Is there a complete gap above band 1 of a centred rectangular lattice with plane group cm?

An atom in the infinite continuum has H = −∇² + V with

V = 1.5 cos x cos y − 0.5 cos x sin 3y.

The coordinates are the phases bᵢ·r of the conventional cell's reciprocal basis, so ∇² = ∂x² + 0.5∂y², with energies in units of ħ²b₁²/2m. Reciprocal vectors G = (h, j) have integer entries with h + j even, and |G|² = h² + 0.5j². Bound Δ = min E₂(k) − max E₁(k), over the whole Brillouin zone of the primitive cell.

Bounds are rounded outwards (lower ones down, upper ones up), and squared distances are rounded up. Percentages and bounds on Δ come from the printed numbers, unless marked “before rounding” or “by slope”.

Term by term V ≥ −(1.5×1 + 0.5×1) = −2, and subdividing the cell proves V ≥ v = −1.85. Treated as separate oscillators (uncertified), the wells give Δ ≈ 0.32.

well at (in units of π) | per primitive cell | V | curvatures κ | quanta √(2κ) | lowest level
(0, 0.88) | 1 | −1.85 | 1.85, 2.77 | 1.92, 2.35 | 0.29
(0, 1.38) | 1 | −0.77 | 0.765, 1.15 | 1.24, 1.52 | 0.61

Symmetry and time reversal leave 1/4 of the zone, a quadrilateral with corners Γ = (0, 0), (0, 1), (3/4, 0) and (1/4, 1), where |k|² ≤ 9/16. Plane waves up to a cutoff give upper bounds. On the rest H(k) ≥ d(G) = (|G| − |k|max)² − 1.85. If every d exceeds 1.1, subtracting Σ V|G⟩⟨G|V/(d − 1.1) over them (Schur) gives a lower matrix, whose levels below 1.1 are lower bounds at every k. Where a coarse search puts the edges, the two matrices give:

G² up to | waves | least d | E₁ at (0, 1) | E₂ at (0, 1)
4 | 9 | (√5.5 − 0.750)² − 1.85 ≈ 0.7 | ≤ −0.095, no lower bound | ≤ 0.442, no lower bound
9.5 | 23 | (√12 − 0.750)² − 1.85 ≈ 5.5 | [−0.1576, −0.1523] | [0.3774, 0.3808]
22 | 51 | (√24 − 0.750)² − 1.85 ≈ 15.4 | [−0.155437, −0.155430] | [0.378681, 0.378684]

With 51 waves, the symmetry points and corners show that Δ ≤ 0.379 + 0.156 = 0.535:

k | levels for V = 0 | E₁ | E₂
Γ | 0, 3/2 (×4) | [−0.362, −0.361] | [1.026, 1.027]
(1/2, 1/2) | 3/8 (×2) | [−0.244, −0.243] | [0.479, 0.480]
(0, 1) | 1/2 (×2) | [−0.156, −0.155] | [0.378, 0.379]
(3/4, 0) | 9/16 (×3) | [−0.178, −0.177] | [0.432, 0.433]

In between, use that H(k) − |k|² is affine in k. Cut the domain into six cells and freeze the lowest state of each centre. Its energy is at least E₁ and convex in k, so the corners prove E₁ ≤ −0.052:

corners | top Ritz value there
Γ, (0, 1/2), (1/8, 1/2) | −0.340, −0.272, −0.262
Γ, (1/2, 1/2), (1/8, 1/2) | −0.305, −0.124, −0.266
Γ, (3/4, 0), (1/2, 1/2) | −0.223, −0.052, −0.167
(0, 1/2), (0, 1), (1/8, 1/2) | −0.264, −0.061, −0.258
(1/8, 1/2), (0, 1), (1/4, 1) | −0.196, −0.108, −0.120
(1/8, 1/2), (1/2, 1/2), (1/4, 1) | −0.210, −0.204, −0.101

For E₂, cut the domain afresh, and in each cell add to the lower matrix a large multiple of the projector on the centre's lowest state. That has rank one, so the least eigenvalue μ is still at most E₂. For any point c, μ − |k − c|² is concave in k, so its least value at the corners bounds the whole cell. With rounded entries this gives E₂ ≥ 0.294:

corners | μ there | c | squared distance to c | least difference
Γ, (0, 1/2), (1/8, 1/2) | 1.013, 0.642, 0.610 | (1/8, 1/2) | 0.141, 0.016, 0 | 0.610
Γ, (1/2, 1/2), (1/4, 1) | 0.965, 0.431, 0.299 | (0.29, 0.93) | 0.517, 0.137, 0.005 | 0.294
Γ, (3/4, 0), (1/2, 1/2) | 1.009, 0.421, 0.408 | (0.62, 0.27) | 0.421, 0.054, 0.041 | 0.367
(0, 1/2), (0, 1), (1/16, 3/4) | 0.614, 0.319, 0.460 | (0, 1) | 0.125, 0, 0.036 | 0.319
(0, 1/2), (1/16, 3/4), (1/8, 1/2) | 0.644, 0.447, 0.618 | (1/16, 3/4) | 0.036, 0, 0.036 | 0.447
(1/8, 1/2), (0, 1), (1/4, 1) | 0.547, 0.349, 0.398 | (0.03, 1) | 0.135, 0.001, 0.049 | 0.348

Conversely, E₁ ≥ −0.1554361 at (0, 1) and E₂ ≤ 0.3786837 there too, so Δ ≤ 0.5341198. The slack is the distance to that, as a share of its size. Now bisect the worst cell repeatedly, each half keeping its parent's bound if that is better. Here the corner values and distances aren't rounded. For comparison, the last column uses only that √(E + 1.85) has slope at most 1 in k, with at least as many cells.

cells | max E₁ ≤ | min E₂ ≥ | Δ ≥ | slack | time | Δ ≥, by slope
2 + 2 | 0.024 | 0.145 | 0.121 | 77% | 14 ms | −1.955
6 + 6 | −0.052 | 0.295 | 0.347 | 35% | 57 ms | −1.094
24 + 24 | −0.141 | 0.376 | 0.517 | 3.2% | 0.2 s | −0.208
100 + 100 | −0.1554306 | 0.3786814 | 0.5341120 | 0.0015% | 1.1 s | 0.277

So 0.5341120 ≤ Δ ≤ 0.5341198, and the gap is complete. Before rounding, the cutoff's uncertainty in the two levels behind the upper bound makes up nearly all of this interval. Discarding the cells whose bounds rule them out puts the maximum within 0.0065 of (0, 1) and the minimum within 0.0029 of (0, 1), up to symmetry. The oscillator estimate is about 0.60 times the gap.

The same proof at other depths gives:

V scaled by | max E₁ | min E₂ | Δ
0.25 | [0.432, 0.434] | [0.451, 0.452] | [0.017, 0.020]
0.5 | [0.268, 0.269] | [0.469, 0.470] | [0.200, 0.202]
0.75 | [0.067, 0.068] | [0.430, 0.432] | [0.362, 0.365]
1 | [−0.1554361, −0.1554306] | [0.3786814, 0.3786837] | [0.5341120, 0.5341198]